A sum of squares for a cluster–Ising model on a triangle with a tail

Each site has a spin ½ with Pauli matrices X, Y, Z, and a string is a product of these. Enclose the lowest eigenvalue E₀ of
  (a) H = −4X₁Z₂Z₃ − 4Z₁X₂Z₃ − 4Z₁Z₂X₃Z₄ − 4Z₃X₄ + Z₁Z₂ + Z₁Z₃ + Z₂Z₃ + Z₃Z₄
  (b) H = −X₁Z₂Z₃ − Z₁X₂Z₃ − Z₁Z₂X₃Z₄ − Z₃X₄ − X₁X₂ − X₁X₃ − X₂X₃ − X₃X₄

Bounds are rounded outwards (lower ones down, upper ones up). Unless stated otherwise, percentages come from the rounded numbers as printed.

(a) Giving each term its own lowest eigenvalue, E₀ ≥ −20. The aim is to write the energy as a constant plus squares A†A, whose means cannot be negative. H is unchanged by the site permutation (1 2). Average the ground state over the group that this generates, and write ≃ between operators that then have equal means. Then H ≃ −8Z₁X₂Z₃ − 4Z₁Z₂X₃Z₄ − 4Z₃X₄ + Z₁Z₂ + 2Z₁Z₃ + Z₃Z₄. In A†A, two strings with real coefficients leave a cross term only if they commute, and a relative factor i reverses that. Take
  A₁ = 1 + Z₁Z₃ + 7Z₂Z₃ − 7iZ₁Y₂
    A₁†A₁ = 100 + 2Z₁Z₃ + 14Z₂Z₃ + 14Z₁Z₂ − 98Z₁X₂Z₃ ≃ 100 + 16Z₁Z₃ + 14Z₁Z₂ − 98Z₁X₂Z₃
  A₂ = 7Z₁X₂Z₃ + X₂ − iZ₁Y₂ − 7Y₂Y₃Z₄
    A₂†A₂ = 100 + 14Z₁Z₃ + 14Z₂Z₃ − 98Z₁Z₂X₃Z₄ + 2Z₁Z₂ ≃ 100 + 28Z₁Z₃ − 98Z₁Z₂X₃Z₄ + 2Z₁Z₂
  A₃ = 4 − 4Z₃X₄ + Z₃Z₄
    A₃² = 33 − 32Z₃X₄ + 8Z₃Z₄
Let W = 8A₁†A₁ + 4A₂†A₂ + 15A₃², and compare it with the energy term by term:
operator | coefficient in W | in 120H
Z₁X₂Z₃ | 8·(−98) = −784 | −960
Z₁Z₂X₃Z₄ | 4·(−98) = −392 | −480
Z₃X₄ | 15·(−32) = −480 | −480
Z₁Z₂ | 8·14 + 4·2 = 120 | 120
Z₁Z₃ | 8·16 + 4·28 = 240 | 240
Z₃Z₄ | 15·8 = 120 | 120
1 | 8·100 + 4·100 + 15·33 = 1695 | 0
So 120H ≃ W − 1695 − 176Z₁X₂Z₃ − 88Z₁Z₂X₃Z₄. As ⟨W⟩ ≥ 0 and no string's mean exceeds 1 in size, E₀ ≥ (−1695 − 176 − 88)/120 = −16.325.

For an upper bound, take the state with Z₁X₂Z₃ = X₁Z₂Z₃ = Z₃X₄ = Z₁Z₂X₃Z₄ = 1. Only products of the fixed strings have nonzero means, so ⟨Z₁Z₂⟩ = ⟨Z₁Z₃⟩ = ⟨Z₂Z₃⟩ = ⟨Z₃Z₄⟩ = 0. This gives ⟨H⟩ = −4 − 4 − 4 − 4 = −16.

Hence −16.325 ≤ E₀ ≤ −16, a gap of 2.0% of the trial energy's depth below the spectrum's mean (at 0). Numerically (uncertified) E₀ ≈ −16.2281, so the upper bound has 70% of the slack. Of the unrounded lower bound's slack in the ground state, in shares rounded to add up, the squares in turn hold 6%, 29%, 32%, and the leftover terms 33%.

(b) Term by term, E₀ ≥ −8. Average as before. Then H ≃ −2Z₁X₂Z₃ − Z₁Z₂X₃Z₄ − Z₃X₄ − X₁X₂ − 2X₁X₃ − X₃X₄. Take
  A₁ = 4 − 4Z₁X₂Z₃ − 2X₁X₂ − 2X₁X₄ − Y₁X₂Y₃
    A₁² = 41 − 32Z₁X₂Z₃ − 16X₁X₂ − 16X₁X₄ − 8Y₁X₂Y₃ − 8X₁X₃ + 8X₂X₄ ≃ 41 − 32Z₁X₂Z₃ − 16X₁X₂ − 8X₁X₄ − 8Y₁X₂Y₃ − 8X₁X₃
  A₂ = 3X₂ − 6X₃ + 2X₄ − 2iY₃X₄ − iY₁X₂Z₃ + 2Z₁Z₂Z₄
    A₂†A₂ = 58 − 36X₂X₃ + 12X₂X₄ − 24X₃X₄ − 24Z₃X₄ + 12Y₁X₂Y₃ − 24Z₁Z₂X₃Z₄ + 8Z₁Z₂Y₃Y₄ ≃ 58 − 36X₁X₃ + 12X₁X₄ − 24X₃X₄ − 24Z₃X₄ + 12Y₁X₂Y₃ − 24Z₁Z₂X₃Z₄ + 8Z₁Z₂Y₃Y₄
Let W = 3A₁² + 2A₂†A₂:
operator | in W | in 48H
Z₁X₂Z₃ | 3·(−32) = −96 | −96
Z₁Z₂X₃Z₄ | 2·(−24) = −48 | −48
Z₃X₄ | 2·(−24) = −48 | −48
X₁X₂ | 3·(−16) = −48 | −48
X₁X₃ | 3·(−8) + 2·(−36) = −96 | −96
X₃X₄ | 2·(−24) = −48 | −48
X₁X₄ | 3·(−8) + 2·12 = 0 | 0
Y₁X₂Y₃ | 3·(−8) + 2·12 = 0 | 0
Z₁Z₂Y₃Y₄ | 2·8 = 16 | 0
1 | 3·41 + 2·58 = 239 | 0
So 48H ≃ W − 239 − 16Z₁Z₂Y₃Y₄. Thus E₀ ≥ (−239 − 16)/48 = −85/16 = −5.3125.

For an upper bound, start from the state with Z₁X₂Z₃ = X₁Z₂Z₃ = Z₃X₄ = Z₁Z₂X₃Z₄ = 1. With c = cos θ and s = sin θ, U = exp(iθG/2) has U†PU = cP + i·sPG if P anticommutes with G. Apply U in turn for
  G = Y₁Z₃, c₁ = 15/17, s₁ = −8/17
  G = X₁Y₃X₄, c₂ = 15/17, s₂ = −8/17
  G = Z₁Y₃, c₃ = 24/25, s₃ = −7/25
  G = Y₃, c₄ = 40/41, s₄ = −9/41
Only products of the fixed strings have nonzero means in the starting state, so ⟨X₁Z₂Z₃⟩ = c₁c₂c₄ = 9000/11849, ⟨Z₁X₂Z₃⟩ = c₁c₃c₄ + s₁s₂s₃c₄ = 45376/59245, ⟨Z₁Z₂X₃Z₄⟩ = ⟨Z₃X₄⟩ = c₂c₃c₄ = 576/697, ⟨X₁X₂⟩ = −s₁c₃ + c₁s₂s₃ = 4104/7225, ⟨X₁X₃⟩ = −s₂c₄ = 320/697, ⟨X₂X₃⟩ = s₁s₂c₃c₄ − c₁s₃c₄ = 648/1445, ⟨X₃X₄⟩ = −c₂c₃s₄ = 648/3485. This gives ⟨H⟩ = −9000/11849 − 45376/59245 − 576/697 − 576/697 − 4104/7225 − 320/697 − 648/1445 − 648/3485 ≤ −4.8397.

Hence −5.3125 ≤ E₀ ≤ −4.8397, a gap of 9.8% of the trial energy's depth below the spectrum's mean (at 0). Numerically E₀ ≈ −5.1199, so the upper bound has 59% of the slack. The squares hold 76%, 24%, and the leftover terms 0%.